Handy–Bessis bounds for the double well 0.1x¹⁰ + x⁴ − 0.1x²

A particle on the whole line has H = ½p² + V, with V = 0.1x¹⁰ + x⁴ − 0.1x² and ħ = m = 1. V has local minima of −0.00250 at x ≈ ±0.224; a local maximum of 0 at x = 0. Bound the lowest level, E₀.

Bounds, including derived ones, are rounded outwards (lower ones down, upper ones up). Widths come from the printed numbers.

The lowest state has no node, so μₜ = ∫xᵗψ dx are the moments of a positive measure. For a test function h, (H − E)h = R with
  R = −0.5h″ + (0.1x¹⁰ + x⁴ − 0.1x² − E)h.
At E = E₀, ∫Rψ dx = 0. Taking h = xᵗ for even t gives
  0.1μₜ₊₁₀ + μₜ₊₄ − 0.1μₜ₊₂ − Eμₜ − 0.5t(t − 1)μₜ₋₂ = 0
With μ₀ = 1, in terms of E, μ₂, μ₄, μ₆ and μ₈,
  μ₁₀ = 10E + μ₂ − 10μ₄
  μ₁₂ = 10 + 10Eμ₂ + μ₄ − 10μ₆
  μ₁₄ = 60μ₂ + 10Eμ₄ + μ₆ − 10μ₈
  μ₁₆ = −100E − 10μ₂ + 250μ₄ + 10Eμ₆ + μ₈
  μ₁₈ = −100 + 10E + μ₂ − 100Eμ₂ − 20μ₄ + 380μ₆ + 10Eμ₈

Their Hankel matrix must be positive. For instance,
  μ₆μ₁₀ − μ₈² = 10Eμ₆ + μ₂μ₆ − 10μ₄μ₆ − μ₈² ≥ 0
  μ₈μ₁₂ − μ₁₀² = −100E² − 20Eμ₂ + 200Eμ₄ + 10μ₈ − μ₂² + 20μ₂μ₄ + 10Eμ₂μ₈ − 100μ₄² + μ₄μ₈ − 10μ₆μ₈ ≥ 0
Where that fails, some h has R > 0, which the integral above forbids at E₀. At E = 0.6,
  h = x⁴ − 5.4x² + 8
  h″ = 12x² − 10.8
  R = 0.1x¹⁴ − 0.54x¹² + 0.8x¹⁰ + x⁸ − 5.5x⁶ + 7.94x⁴ − 3.56x² + 0.6
R is positive, with minimum 0.11 at x ≈ ±0.566. As h > 0 too, the local energy E + R/h exceeds E, and E₀ > 0.6 (Barta).
At E = 0.8,
  h = x⁶ − 13x⁴ + 55x² − 69
  h″ = 30x⁴ − 156x² + 110
  R = 0.1x¹⁶ − 1.3x¹⁴ + 5.5x¹² − 5.9x¹⁰ − 13.1x⁸ + 55.5x⁶ − 79.1x⁴ + 40.9x² + 0.2
R is positive, with minimum 0.20 at x = 0. Here h changes sign at x ≈ ±1.49. Kept only where h < 0, so that hR < 0, the test function is a trial state of energy below E, so E₀ < 0.8.
The table has the best bounds found as more moments are used, each with an exactly checked h. Diagonalization guides the search for E. The interval's width is relative to the first excitation energy, E₁ − E₀ ≈ 1.88.

moments up to | largest parity block | E₀ | width | seconds
x¹⁰ | 3 | ≥ −0.01 | — | 0.03
x¹² | 4 | ≥ −0.01 | — | 0.03
x¹⁴ | 4 | ≥ 0.62 | — | 0.04
x¹⁶ | 5 | [0.62, 0.79] | 0.090 | 0.04
x²⁰ | 6 | [0.6834, 0.706] | 0.012 | 0.05
x²⁴ | 7 | [0.6876, 0.6910] | 0.0018 | 0.06
x²⁸ | 8 | [0.6877, 0.68843] | 3.9×10⁻⁴ | 0.06
x³² | 9 | [0.688227, 0.68830] | 3.9×10⁻⁵ | 0.08
x⁴⁰ | 11 | [0.6882454, 0.6882475] | 1.1×10⁻⁶ | 0.1

Any positive factor may multiply both the measure and the test function, which changes the recursion. With moments up to x¹⁶, and factors scaled to the diagonalized state's size:

factor | E₀ | width
exp(−0.4x²) | [0.679, 0.85] | 0.091
exp(−x²) | [0.61, 0.707] | 0.052
exp(−2x²) | [0.655, 0.82] | 0.088
exp(−0.3x⁴) | [0.54, 0.728] | 0.10
exp(−0.7x⁴) | [−27.90, 0.79] | 15
exp(−2x⁴) | ≤ 1.11 | —

With the factor exp(−x²),
  R = −0.5h″ + 2xh′ + (0.1x¹⁰ + x⁴ − 2.1x² + 1 − E)h
  0.1μₜ₊₁₀ + μₜ₊₄ − 2.1μₜ₊₂ + [(2t + 1) − E]μₜ − 0.5t(t − 1)μₜ₋₂ = 0
At E = 0.67,
  h = x⁸ − 4.4x⁶ − 6x⁴ + 19x² + 59
  h′ = 8x⁷ − 26.4x⁵ − 24x³ + 38x
  h″ = 56x⁶ − 132x⁴ − 72x² + 38
  R = 0.1x¹⁸ − 0.44x¹⁶ − 0.6x¹⁴ + 2.9x¹² − 0.6x¹⁰ + 19.57x⁸ − 50.652x⁶ + 35.12x⁴ − 5.63x² + 0.47
R is positive, with minimum 0.21 at x ≈ ±1.02. Also h > 0, so E₀ > 0.67.
At E = 0.71,
  h = x⁶ + 3x⁴ − 6.1x² − 20.7
  h′ = 6x⁵ + 12x³ − 12.2x
  h″ = 30x⁴ + 36x² − 12.2
  R = 0.1x¹⁶ + 0.3x¹⁴ − 0.61x¹² − 1.07x¹⁰ + 0.9x⁸ − 0.11x⁶ + 1.98x⁴ − 0.699x² + 0.097
R is positive, with minimum 0.035 at x ≈ ±0.419. Here h changes sign at x ≈ ±1.60, so E₀ < 0.71.

moments up to | E₀ with this factor | width | seconds
x¹⁰ | ≥ −0.03 | — | 0.02
x¹² | [0.53, 1.31] | 0.41 | 0.03
x¹⁴ | [0.53, 0.75] | 0.12 | 0.04
x¹⁶ | [0.61, 0.707] | 0.052 | 0.04
x²⁰ | [0.6859, 0.701] | 0.0080 | 0.04
x²⁴ | [0.6859, 0.68864] | 0.0015 | 0.05
x²⁸ | [0.68818, 0.68863] | 2.4×10⁻⁴ | 0.07
x³² | [0.68818, 0.688258] | 4.1×10⁻⁵ | 0.08
x⁴⁰ | [0.6882445, 0.68824639] | 1.0×10⁻⁶ | 0.1

Together, these bounds put E₀ in [0.6882454, 0.68824639]. E₀ is concave in the coefficient of x⁴ in V, with slope ⟨x⁴⟩. The same method gives E₀ ≥ 0.670063 at 0.9 and E₀ ≥ 0.7057406 at 1.1. The chords to E₀ ≤ 0.68824639 at 1 put ⟨x⁴⟩ in [0.1749, 0.1819], and diagonalization gives 0.1783.

Perturbation theory about the oscillator 2x², whose lowest state is exp(−x²), multiplies that state by 1 + h₁ + h₂ + …, with
  h₁ = (12555x² − 9550x⁴ − 1680x⁶ − 720x⁸ − 256x¹⁰)/51200
Its partial sums, of the terms as rounded, compare with the best bounds on E₀ as follows.

order | energy term | sum | (sum − nearer bound)/(E₁ − E₀)
0 and 1 | 7729/10240 ≈ 0.7548 | 0.7548 | 0.035
2 | ≈ −0.7370 | 0.0178 | −0.36
3 | ≈ 39.7071 | 39.7249 | 21

Let E* be the lowest level for odd states. With test functions x exp(−x²) h,
  R = −0.5h″ + (2x − x⁻¹)h′ + (0.1x¹⁰ + x⁴ − 2.1x² + 3 − E)h
  0.1μₜ₊₁₀ + μₜ₊₄ − 2.1μₜ₊₂ + [(2t + 3) − E]μₜ − 0.5t(t + 1)μₜ₋₂ = 0
  μ₁₀ = −30 + 10E + 21μ₂ − 10μ₄
  μ₁₂ = 30 − 70μ₂ + 10Eμ₂ + 21μ₄ − 10μ₆
  μ₁₄ = 100μ₂ − 110μ₄ + 10Eμ₄ + 21μ₆ − 10μ₈
At E = 2.54,
  h = x⁸ − 3.4x⁶ − 6x⁴ + 7.4x² + 55
  h′ = 8x⁷ − 20.4x⁵ − 24x³ + 14.8x
  h″ = 56x⁶ − 102x⁴ − 72x² + 14.8
  R = 0.1x¹⁸ − 0.34x¹⁶ − 0.6x¹⁴ + 1.74x¹² + 17.6x⁸ − 58.364x⁶ + 60.1x⁴ − 22.496x² + 3.1
R is positive, with minimum 0.33 at x ≈ ±0.555. Also h > 0, so E* > 2.54.
At E = 2.7,
  h = x⁴ − 0.7x² − 4.8
  h′ = 4x³ − 1.4x
  h″ = 12x² − 1.4
  R = 0.1x¹⁴ − 0.07x¹² − 0.48x¹⁰ + x⁸ − 2.8x⁶ + 4.97x⁴ − 2.93x² + 0.66
R is positive, with minimum 0.12 at x ≈ ±0.651. Here h changes sign at x ≈ ±1.60, so E* < 2.7.
Moments up to x⁴⁰ put E* in [2.566717, 2.5667239], and E* − E₀ in [1.87847061, 1.87847850].